Choosing moments to bound the energy of a C₉H₇ radical with two squares in the Hubbard model

The molecule is C₉H₇, with the SMILES [CH2]C1=C(C2=CC=C2)C=C1. Its nine carbons, numbered in that order, have one π orbital each, and the 10 bonds are 1–2–…–7, 8–9, 2–9, 3–8 and 4–7. The Hamiltonian is H = −t Σ hᵢⱼ + U Σ nᵢ↑nᵢ↓, where hᵢⱼ = Σσ (c†ᵢσ cⱼσ + h.c.) hops along a bond. Here t = 1 and U = 3, so energies are in units of t.

E₀ is the lowest energy of this finite lattice model with nine π electrons. Which of 10 families of constraints raise a lower bound on it most cheaply?

Bounds are rounded outwards (lower ones down, upper ones up). Unless stated otherwise, gaps and percentages come from the printed numbers.

The Hückel levels are ±2.396, ±1.889, ±0.698, ±0.448 and 0, so nine free electrons leave an open shell, with one in the orbital at 0, at a total of −10.86. With the interaction, the best determinant found gives E₀ ≤ −5.3802, and a Lanczos vector of spin 1/2 over 15,876 determinants gives E₀ ≤ −6.0937. Their difference, 0.7135, serves as the correlation energy.

A ground state chosen with total Sᶻ = ½ makes the matrix ⟨A†B⟩ positive semidefinite for A, B in any list of operators, and has ⟨A†(Σnᵢ − 9)⟩ = ⟨A†(Sᶻ − ½)⟩ = 0, so the least ⟨H⟩ under these conditions is a lower bound. The first list has 1, cᵢσ, nᵢ, nᵢ↑nᵢ↓, cᵢ↑cᵢ↓, the spins Sᵢ and their adjoints. Averaging over particle–hole conjugation and the symmetry (5↔7) leaves 247 unknown moments, and the bound is −10.8626, which up to rounding is no better than dropping the interaction. No state has the optimal moments found. They make atom 2 empty, single and double with probabilities p₀ = 0.000, p₁ = 1.000 and p₂ = 0.000, for which Cauchy–Schwarz limits √(⟨h₁₂⟩² + ⟨h₂₃⟩² + ⟨h₂₉⟩²) to √(8p₁)(√p₀ + √p₂) = 0.00, yet they have √(1.738² + 0.628² + 0.761²) = 2.00.

At atom 2 the equations of motion are
  [c₂↑, H] = −c₁↑ − c₃↑ − c₉↑ + 3n₂↓c₂↑,
  [n₂↓c₂↑, H] = 3n₂↓c₂↑ − (n₂↓c₁↑ − S⁻₂c₁↓ + c†₁↓c₂↑c₂↓) − (n₂↓c₃↑ − S⁻₂c₃↓ + c†₃↓c₂↑c₂↓) − (n₂↓c₉↑ − S⁻₂c₉↓ + c†₉↓c₂↑c₂↓).
They suggest some of these 10 candidates, each taken together with adjoints, spin-rotated images and i ↔ j:
- Hubbard operators: nᵢ↓cᵢ↑ on the 9 atoms
- bond hops: c†ᵢσ cⱼσ′ on the 10 bonds
- bond pairs: cᵢσ cⱼσ′ on the 10 bonds
- spin-dressed electrons: Sᶻᵢcⱼ↑ + S⁻ᵢcⱼ↓ on the 10 bonds
- charge-dressed electrons: nᵢcⱼ↑ on the 10 bonds
- pair-dressed holes: c†ⱼ↓cᵢ↑cᵢ↓ on the 10 bonds
- exchange operators: Sᵢ·Sⱼ on the 10 bonds
- assisted hops: Σσ (nᵢ,−σ − ½)c†ᵢσ cⱼσ on the 10 bonds
- distant spin dressings: Sᶻᵢcₖ↑ + S⁻ᵢcₖ↓ on the 10 pairs i, k two bonds apart
- two-site density matrices: ρ ⪰ 0 on the 10 bonds

Each round tries every candidate left. The table gives the share of the remaining gap that it closes, and in brackets the moments that it adds. Of those that close at least 2% and a third of the round's largest share, the best per added moment is kept. A row ends when its family is kept. We stop after six rounds. Figures for sets whose bounds aren't printed use unrounded values.

candidate | round 1 | round 2 | round 3 | round 4 | round 5 | round 6
Hubbard operators | 85% (86) | 77% (62)
bond hops | 68% (373) | 51% (357) | 0% (357) | 15% (301) | 2% (251) | 4% (217)
bond pairs | 46% (159) | 25% (143) | 0% (143) | 0% (131) | 0% (131) | 0% (119)
spin-dressed electrons | 0% (258) | 32% (234) | 61% (334)
charge-dressed electrons | 55% (234) | 31% (210) | 10% (310) | 7% (472) | 10% (640)
pair-dressed holes | 46% (218) | 19% (202) | 8% (302) | 8% (486) | 8% (654) | 21% (787)
exchange operators | 0% (131) | 0% (131) | 0% (131) | 0% (131) | 0% (109) | 0% (109)
assisted hops | 42% (346) | 23% (322) | 0% (322) | 0.1% (322) | <0.1% (322) | 0% (266)
distant spin dressings | 0% (253) | 12% (253) | 48% (332) | 48% (564)
two-site density matrices | 37% (24)

round | added | moments | largest block | seconds for the kept set | E₀ ≥ | gap/correlation energy
1 | two-site density matrices | 271 | 16 | 0.3 | −9.1123 | 423%
2 | Hubbard operators | 333 | 16 | 0.3 | −6.7923 | 98%
3 | spin-dressed electrons | 667 | 32 | 0.8 | −6.3694 | 39%
4 | distant spin dressings | 1231 | 49 | 2.9 | −6.2377 | 20%
5 | charge-dressed electrons | 1871 | 65 | 7.4 | −6.2238 | 18%
6 | pair-dressed holes | 2658 | 81 | 13 | −6.1961 | 14%

The spin-dressed electrons work together with the two-site density matrices: they raise the bound by under 0.001 in round 1, but by 0.979 in round 2. Once the Hubbard operators are in, the gain from bond hops falls from 1.543 to under 0.001. Leaving one family out of the final set multiplies its gap by 1.00 (two-site density matrices), 7.6 (Hubbard operators), 2.5 (spin-dressed electrons), 2.0 (distant spin dressings), 1.30 (charge-dressed electrons) and 1.27 (pair-dressed holes).

Here are some uncertified moments of the optima found, beside the symmetry-averaged trial state's. Some spin correlations are left out.

moment | round 1 | round 2 | round 6 | trial state
⟨n₁↑n₁↓⟩ | 0.076 | 0.076 | 0.098 | 0.101
⟨n₂↑n₂↓⟩ | 0.076 | 0.128 | 0.139 | 0.140
⟨n₃↑n₃↓⟩ | 0.046 | 0.114 | 0.136 | 0.141
⟨n₄↑n₄↓⟩ | 0.047 | 0.119 | 0.137 | 0.142
⟨n₅↑n₅↓⟩ | 0.047 | 0.082 | 0.096 | 0.099
⟨n₆↑n₆↓⟩ | 0.047 | 0.099 | 0.111 | 0.120
⟨n₈↑n₈↓⟩ | 0.041 | 0.096 | 0.117 | 0.124
⟨h₁₂⟩ | 1.422 | 1.297 | 1.383 | 1.422
⟨h₂₃⟩ | 0.878 | 0.687 | 0.620 | 0.590
⟨h₂₉⟩ | 1.066 | 0.816 | 0.708 | 0.685
⟨h₃₄⟩ | 1.143 | 1.042 | 1.166 | 1.215
⟨h₃₈⟩ | 1.025 | 0.882 | 0.821 | 0.761
⟨h₄₅⟩ | 0.977 | 0.814 | 0.737 | 0.704
⟨h₅₆⟩ | 1.012 | 1.002 | 0.980 | 1.003
⟨S₁·S₂⟩ | – | – | −0.451 | −0.468
⟨S₂·S₃⟩ | – | – | −0.102 | −0.081
⟨S₂·S₉⟩ | – | – | −0.143 | −0.124
⟨S₃·S₄⟩ | – | – | −0.322 | −0.334
⟨S₃·S₈⟩ | – | – | −0.202 | −0.151
⟨S₄·S₅⟩ | – | – | −0.189 | −0.159

With the multipliers checked in interval arithmetic, the families kept give −6.1961 ≤ E₀ ≤ −6.0937. For other values of U, here is the bracket with the first list and Hubbard operators, and the share of it that one more family closes.

U | 1 | 2 | 4 | 8 | 16
E₀ ≤ | −8.919 | −7.335 | −5.145 | −3.074 | −1.652
E₀ ≥ | −9.082 | −7.789 | −5.994 | −3.950 | −2.234
bond hops | 0% | 0% | <0.1% | 0.2% | 0%
bond pairs | 0% | 0% | 0% | 0% | 0%
spin-dressed electrons | 59% | 60% | 60% | 61% | 62%
charge-dressed electrons | 21% | 12% | 10% | 11% | 9%
pair-dressed holes | 12% | 7% | 5% | 4% | 3%
exchange operators | 0% | 0% | 0% | 0% | 0%
assisted hops | 0% | 0% | 0% | 0% | 0%
distant spin dressings | 60% | 53% | 44% | 32% | 16%
two-site density matrices | 0.1% | 0% | 0.1% | 0.4% | 1%